Bounds on the spin states of a linear bridge between formally t₂g¹ and t₂g² ions

The cluster has eight orbitals and seven electrons, with model parameters in eV:
- ion A: orbitals xz, yz and xy at ε = −1; U = 8, J = 1
- ligand L: orbitals x and y at ε = −6; U = 3, J = 0.6
- ion B: orbitals xz, yz and xy at ε = −5, with xz and yz raised by 0.5; U = 8, J = 1
Each atom has Σ εᵢnᵢ + U Σ nᵢ↑nᵢ↓, plus Kanamori's (U − 5J/2)nᵢnⱼ − 2J Sᵢ·Sⱼ + J(c†ᵢ↑c†ᵢ↓cⱼ↓cⱼ↑ + h.c.) for each pair of its orbitals. The hopping −t Σσ (c†ᵢσ cⱼσ + h.c.) has t = 0.7 for A(xz)–L(x), A(yz)–L(y), B(xz)–L(x) and B(yz)–L(y).

E(S) is this finite model's lowest energy with total spin S, measured from −17.5 eV, the rounded minimum without hopping. Which spin is lowest, and how much of the Hilbert space does a proof need?

Bounds are rounded outwards (lower ones down, upper ones up, after a tiny safety margin that can shift even round values). Unless stated otherwise, differences and percentages come from the printed numbers.

Write n(s) for an atom with n electrons and spin s. The atomic multiplets used below are
- A: 1(1/2) at −1; 2(1) at 3; 2(0) at 5; 3(3/2) at 12
- L: 2(1) at −10.8; 2(0) at −9.6; 3(1/2) at −12; 4(0) at −12
- B: 1(1/2) at −5; 2(1) at −4.5; 2(0) at −2.5; 3(3/2) at 1; 3(1/2) at 4 and 6

Sort the states of spin S into classes by the multiplet on each atom. If a state's parts have lengths xₖ, then ⟨H⟩ ≥ Σ fₖxₖ² − 2Σ τₖₗxₖxₗ, where fₖ is class k's atomic energy and τₖₗ, for l < k, is the norm of the hopping between two classes. So this comparison matrix's lowest eigenvalue bounds E(S) from below. H also conserves the parity of the electron count in each of {A(xz), L(x), B(xz)}, {A(yz), L(y), B(yz)}, A(xy) and B(xy), so each parity sector can have its own matrix, and E(S) is at least the least of their bounds. Numerically a lowest state lies in (even, odd, odd, odd) for S = 1/2 and (odd, even, odd, odd) for S = 3/2. There the matrix has 91 classes for S = 1/2 and 74 classes for S = 3/2, of which the table lists the main ones.

class | A L B | f | τ to earlier rows, S = 1/2 | τ to earlier rows, S = 3/2 | x² at the bound, S = 3/2 | true weight
1 | 1(1/2) 4(0) 2(1) | 0 | – | – | 0.842 | 0.888
2 | 1(1/2) 4(0) 2(0) | 2 | – | no such state | – | –
3 | 2(1) 4(0) 1(1/2) | 3.5 | – | – | 0.010 | 0.001
4 | 2(1) 3(1/2) 2(1) | 4 | 1.21 to 1, 1.21 to 3 | 1.21 to 1, 1.21 to 3 | 0.101 | 0.072
5 | 1(1/2) 3(1/2) 3(3/2) | 5.5 | 0.808 to 1 | 0.808 to 1 | 0.018 | 0.017
6 | 2(0) 4(0) 1(1/2) | 5.5 | – | no such state | – | –
7 | 2(0) 3(1/2) 2(1) | 6 | 0.700 to 1, 1.21 to 6 | 0.700 to 1 | 0.012 | 0.011
8 | 2(1) 3(1/2) 2(0) | 6 | 1.21 to 2, 0.700 to 3 | 0.700 to 3 | 0.0004 | 0.00002
9 | 1(1/2) 3(1/2) 3(1/2) | 8.5 | 0.756 to 1, 1.11 to 2 | 0.756 to 1 | 0.007 | 0.007
10 | 1(1/2) 3(1/2) 3(1/2) | 10.5 | 0.495 to 1, 0.495 to 2 | 0.495 to 1 | 0.002 | 0.002
11 | 2(1) 2(1) 3(3/2) | 10.7 | 1.14 to 4, 0.700 to 5 | 1.14 to 4, 0.857 to 5 | 0.002 | 0.0005
12 | 2(1) 2(0) 3(3/2) | 11.9 | 0.700 to 4, 0.700 to 5 | 0.700 to 4, 0.700 to 5 | 0.0007 | 0.0002
13 | 2(1) 2(1) 3(1/2) | 13.7 | 0.700 to 4, 1.05 to 8, 0.857 to 9 | 0.700 to 4, 1.05 to 8, 0.700 to 9 | 0.0005 | 0.0001
14 | 3(3/2) 2(1) 2(1) | 14.2 | 1.14 to 4 | 1.14 to 4 | 0.0007 | 0.0004
the rest | … | … | … | … | 0.004 | 0.001

With their entries unrounded, the whole matrices' lowest eigenvalues are at least −0.7248 and −0.7135. Next, keep all states below a cut in f. Alone they give an upper bound. Keeping their coupling to the rest, whose own block is replaced by floors from its comparison matrix, gives a lower bound. For S = 3/2 the cuts keep 9, 9, 72, 169 and 373 of 1344 states. The last row is a verified diagonalization, and the others took 63 s in all.

method | E(1/2) | E(3/2)
classes by charge alone | ≥ −0.8828 | ≥ −0.8090
classes by multiplet | ≥ −0.7692 | ≥ −0.7618
classes by multiplet and parity | ≥ −0.7248 | ≥ −0.7135
cut at 1 eV | [−0.725, 0.001] | [−0.714, 0.001]
cut at 3 eV | [−0.725, 0.001] | [−0.714, 0.001]
cut at 6 eV | [−0.718, −0.441] | [−0.697, −0.444]
cut at 10 eV | [−0.6429, −0.5685] | [−0.6373, −0.5700]
cut at 16 eV | [−0.6246, −0.6088] | [−0.6259, −0.6109]
all states | [−0.62048, −0.62047] | [−0.62271, −0.62270]

For S = 3/2 the multiplet bound in the sector shown misses the last row's upper end by 0.0908 eV, or 15% of |E(3/2)|, which measures the gain from hopping. Making the true state's couplings between classes all negative accounts for 0.3% of the unrounded slack; that part is interference around loops of classes. The ground state is a quartet, as the same diagonalization puts the spins not shown at or above 3.781 eV, and the doublet is 2.22 to 2.24 meV higher. Only the last row puts every other spin shown above its energy. Comparing the bounds by multiplet and parity with each other would wrongly favour S = 1/2.

With every hopping scaled, the bound by multiplet and parity and a Lanczos vector give these brackets.

factor | E(1/2) | E(3/2) | width/|E(3/2)|
0.25 | [−0.04143, −0.04098] | [−0.04140, −0.04099] | 1.0%
0.5 | [−0.1690, −0.1619] | [−0.1684, −0.1621] | 3.9%
1.5 | [−1.767, −1.317] | [−1.711, −1.326] | 29%
2 | [−3.293, −2.196] | [−3.152, −2.220] | 42%